Delsarte–Yudin bounds for 23 axes on ℝP² with the Coulomb repulsion 1/r

N = 23 undirected axes in ℝ³ act as classical particles. Two at an angle θ have the distance r = sin θ. The energy E sums 1/r over all 253 pairs, and E₀ is its minimum.

Bounds are rounded outwards (lower ones down, upper ones up). Gaps come from the printed bounds, and shares of the gap are rounded so that they add up.

With t = cos²θ, a pair has f(t) = 1/(1 − t)^(1/2). The zonal polynomials of ℝP² are P₁ = (3t − 1)/2, P₂ = (35t² − 30t + 3)/8, P₃ = (231t³ − 315t² + 105t − 5)/16, P₄ = (6435t⁴ − 12012t³ + 6930t² − 1260t + 35)/128, P₅ = (46189t⁵ − 109395t⁴ + 90090t³ − 30030t² + 3465t − 63)/256, P₆ = (676039t⁶ − 1939938t⁵ + 2078505t⁴ − 1021020t³ + 225225t² − 18018t + 231)/1024, … By the addition theorem, each structure factor S_k = 1 + (2/23) Σ_pairs P_k(t) is a sum of squares. For h = Σ c_k P_k,
E = 264.5 c₀ − 11.5 h(1) + Σ_pairs (f − h) + 11.5 Σ_(k≥1) c_k S_k,
so E₀ ≥ 264.5 c₀ − 11.5 h(1) if h ≤ f and c₁, c₂, … ≥ 0.

Where should h touch f? The uniform moments are ⟨t^j⟩ = 1/3, 1/5, 1/7, 1/9, 1/11, 1/13, … If S₁ to S_m vanished, a particle's 22 partners would have Σ t^j = 23⟨t^j⟩ − 1 = 20/3, 18/5, 16/7, 14/9, 12/11, 10/13, … up to j = m. Rule m, the Gauss or Radau quadrature for these sums, puts w partners at each root t of a polynomial. As f's derivatives are nonnegative, its Hermite interpolant there is an h ≤ f. Each has c_k ≥ 0, and proves E₀ ≥ 11.5 Σ w f. The last column is the rule's own 1 + Σ w P_(m+1)(t), which no real configuration can make negative. All entries are calculated from the unrounded t and w.
m | polynomial | t (w) | f(t) | lower bound | S_(m+1)
1 | 33t − 10 | 10/33 (22) | 1.198 | 303.0 | −6.9
2 | t(50t − 27) | 0 (9.65), 0.540 (12.35) | 1.000, 1.474 | 320.35 | −4.9
3 | 595t² − 450t + 39 | 0.100 (13.97), 0.656 (8.03) | 1.054, 1.706 | 326.88 | −3.2
4 | t(819t² − 770t + 135) | 0 (5.82), 0.233 (10.08), 0.707 (6.11) | 1.000, 1.142, 1.848 | 328.960 | −0.94
5 | 924t³ − 945t² + 210t − 5 | 0.027 (7.87), 0.280 (8.41), 0.716 (5.73) | 1.014, 1.178, 1.876 | 329.199 | 3.5
At m = 6, the rule has a root outside (0, 1). Rule 5 has S₇ = 3.5, S₈ = −3.1, S₉ = 2.1, S₁₀ = −0.032, S₁₁ = 1.6.

For an explicit h of degree 5, round the nodes to 0.05, 0.05, 0.3, 0.3, 0.7, 0.7 (doubled where h is tangent). Calculated unrounded and shown to 5 decimals, f's divided differences are
order 0: 1.02598, 1.02598, 1.19523, 1.19523, 1.82574, 1.82574
order 1: 0.53999, 0.677, 0.85373, 1.57628, 3.0429
order 2: 0.54805, 0.70693, 1.80637, 3.66655
order 3: 0.63554, 1.69144, 4.65045
order 4: 1.62446, 4.55232
order 5: 4.5044
h = 1.02598 + 0.53999(t − 0.05) + 0.54805(t − 0.05)² + 0.63554(t − 0.05)²(t − 0.3) + 1.62446(t − 0.05)²(t − 0.3)² + 4.5044(t − 0.05)²(t − 0.3)²(t − 0.7)
= 0.99953 + 0.5229t + 0.01342t² + 2.39249t³ − 4.68169t⁴ + 4.5044t⁵
= 1.4076 + 1.17892 P₁ + 0.68927 P₂ + 0.33121 P₃ + 0.11908 P₄ + 0.02497 P₅.
Here f − h = (t − 0.05)²(t − 0.3)²(t − 0.7)² f⁽⁶⁾(ξ)/720 ≥ 0, h(1) = 3.75105 and E₀ ≥ 329.17.

Rule 5 violates S₈ ≥ 0. Linear programs go further, with h ≤ f proved in interval arithmetic.
degree | k > 5 held at S_k ≈ 0 | nearest shells t (w) with w ≥ 0.01, uncertified | lower bound | next S_k ≤ −0.002 (k ≤ 20) | seconds
8 | 8 | 0.096 (5.01), 0.304 (7.02), 0.717 (5.65) | 329.226 | S₉ = −1.8 | 0.06
9 | 8, 9 | 0.186 (6), 0.351 (4.21), 0.719 (5.56) | 329.247 | S₁₀ = −0.47 | 0.07
10 | 8, 9, 10 | 0.21 (6.36), 0.37 (3.3), 0.719 (5.54) | 329.251 | S₁₃ = −0.65 | 0.07
13 | 8, 9, 10, 13 | 0.214 (6.3), 0.372 (3.19), 0.719 (5.53) | 329.251 | S₁₆ = −0.73 | 0.08
20 | 8, 9, 10, 13, 16, 19, 20 | 0.22 (5.67), 0.374 (3.11), 0.719 (5.53) | 329.251 | – | 0.1

The best of 1000 numerical descents has, numerically, the point group C2h, 14 kinds of site and the Delaunay coordinations 5 (×7), 6 (×15), 7 (×1), with t from 0 to 0.770. Its verified energy gives 329.251 ≤ E₀ ≤ 329.430. Random positions average 397.41, so the correlation energy (the amount that the upper bound saves) is 67.98. Relative to the correlation energy, the gap is 39% at degree 1, 13% at 2, 3.8% at 3, 0.69% at 4, 0.34% at 5, 0.30% at 8, 0.27% at 9, 0.26% at 10, 0.26% at 13 and 0.26% at 20.

Of the remaining gap of 0.179, Σ (f − h) supplies 36.7% (all shares are uncertified, and from unrounded values). Here the trial's pairs are assigned to the relaxed optimum's nearest shell in t:
r | partners, relaxed | partners, trial | share of gap
0.530 | 5.53 | 5.74 | 36.1%
0.791 | 3.11 | 2.96 | 0.6%
0.883 | 5.67 | 3.91 | under 0.1%
0.919 | 0.94 | 3.13 | under 0.1%
0.977 | 2.35 | 0.87 | under 0.1%
0.997 | 3.11 | 2.96 | under 0.1%
1.000 | 1.28 | 2.43 | under 0.1%
The S_k supply 63.3%, with 6.5% from those that the next table leaves out. Forbidding P_k at degree 20 adds the last column to the relative gap. A 0 means zero within the solvers' tolerance.
k | c_k | relaxed S_k | trial S_k | share of gap | loss
1 | 1.20 | 0 | 9.6×10⁻⁶ | 0.1% | 101%
2 | 0.712 | 0 | 0.0016 | 7.5% | 33%
3 | 0.352 | 0 | 0.0022 | 4.9% | 11%
4 | 0.133 | 0 | 0.017 | 14.9% | 2.9%
5 | 0.0303 | 0 | 0.12 | 22.8% | 0.32%
6 | 0 | 4.0 | 4.0 | 0% | 0
7 | 0 | 1.5 | 1.0 | 0% | 0
8 | 0.00365 | 0 | 0.28 | 6.6% | 0.050%

No slack term can exceed the gap, so a ground state has every r ≥ 0.34 (by interval bounds on the last f − h; the trial's least is 0.480) and S₁ ≤ 0.179/(11.5c₁) ≤ 0.013.